Temple and Schur bounds for Fe₂Ni₂ as a square

Sites 1, 3 are Fe³⁺ (s = 5/2); sites 2, 4 are Ni²⁺ (s = 1). H = Σ J Sᵢ·Sⱼ over 4 bonds (model values, cm⁻¹):
J = 12 on 3–4
J = 11 on 2–3
J = 10 on 1–2, 1–4
Bound E(S), the lowest energy of total spin S, and find the ground state's spin.

Bounds are rounded outwards (lower ones down, upper ones up), and the squared elements w and the terms of Schur's sum are rounded up. Errors and differences come from the printed numbers.

With S(…) summing spins, H is H₀ = 10 S(1,3)·S(2,4) plus V = S₂·S₃ + 2 S₃·S₄. If S(1,3) and S(2,4) have spins a and b, H₀ has Kambe's levels ε = −5 a(a+1) − 5 b(b+1) + 5 S(S+1). Piece by piece,
  S₃·S(2,4) ≥ −2×(5/2 + 1) = −7
  S₃·S₄ ≥ −1×(5/2 + 1) = −3.5
Pairs in several pieces get their full J: 2×1 = 2 on 3–4. So V ≥ −7 − 3.5 = −10.5.

By Weyl, a sector's nth level is at least its nth ε − 10.5; ρ is this bound for n = 2. Its first Kambe state has ⟨H⟩ = η ≥ E, where each bond of V adds J × projection factors × the dot product of the groups it joins. V's squared elements w to other states follow from 6j symbols, and only nonzero ones are listed. Temple gives E ≥ η − Σw/(ρ − η) if η < ρ. The Schur complement gives E ≥ L if L < ρ and Σ w/(ε − 10.5 − L) ≤ η − L.

S = 3, 9 multiplets: (a, b) = (5, 2) at ε = −120, (4, 2) at −70, (4, 1) at −50, (3, 2) at −30, …
  η = −120 + 1×(1/2)×(1/2)×(−12) + 2×(1/2)×(1/2)×(−12) = −129, and ρ = −80.5.
  To (4, 2) at −70: w = (1 + 2)²×11/24 = 4.125
  To (4, 1) at −50: w = (1 − 2)²×55/72 < 0.7639
  Temple: E ≥ −129 − 4.8889/48.5 ≥ −129.1009.
  Schur: L = −129.0961 works, as 4.125/48.5961 + 0.7639/68.5961 ≤ 0.08489 + 0.01114 = 0.09603 ≤ 0.0961.

S = 2, 9 multiplets: (a, b) = (4, 2) at ε = −100, (3, 2) at −60, (3, 1) at −40, (2, 2) at −30, …
  η = −100 + 1×(1/2)×(1/2)×(−10) + 2×(1/2)×(1/2)×(−10) = −107.5, and ρ = −70.5.
  To (3, 2) at −60: w = (1 + 2)²×5/7 < 6.4286
  To (3, 1) at −40: w = (1 − 2)²×10/7 < 1.4286
  Temple: E ≥ −107.5 − 7.8572/37 ≥ −107.7124.
  Schur: L = −107.6978 works, as 6.4286/37.1978 + 1.4286/57.1978 ≤ 0.172823 + 0.024977 = 0.1978 ≤ 0.1978.

Diagonalization certifies −129.086150 ≤ E(3) ≤ −129.086149. Errors from that upper end, relative to η − E ≈ −129 + 129.086149 = 0.086149, with Schur and Ritz keeping the lowest Kambe states exactly:
  Weyl: ≥ −130.5 (1641%)
  Temple: ≥ −129.1009 (17%)
  1 state: ≥ −129.0961 (12%), ≤ −129 (100%)
  2 states: ≥ −129.08708 (1.1%), ≤ −129.0766 (11%)
  3 states: ≥ −129.086172 (0.027%), ≤ −129.08593 (0.25%)
  5 states: ≥ −129.086151 (<0.01%), ≤ −129.086147 (<0.01%)
Second-order perturbation theory, −129 − 4.125/50 − 0.7639/70 ≈ −129.0934, is too low by 8.4% of η − E.

For other spins Weyl gives E(1) ≥ −90.5 from (3, 2), E(4) ≥ −90.5 from (5, 2), E(0) ≥ −70.5 from (2, 2), and no less for the rest. So S = 3 is lowest, by between −107.6978 + 129.086149 = 21.388349 and −107.5 + 129.08615 = 21.58615 cm⁻¹.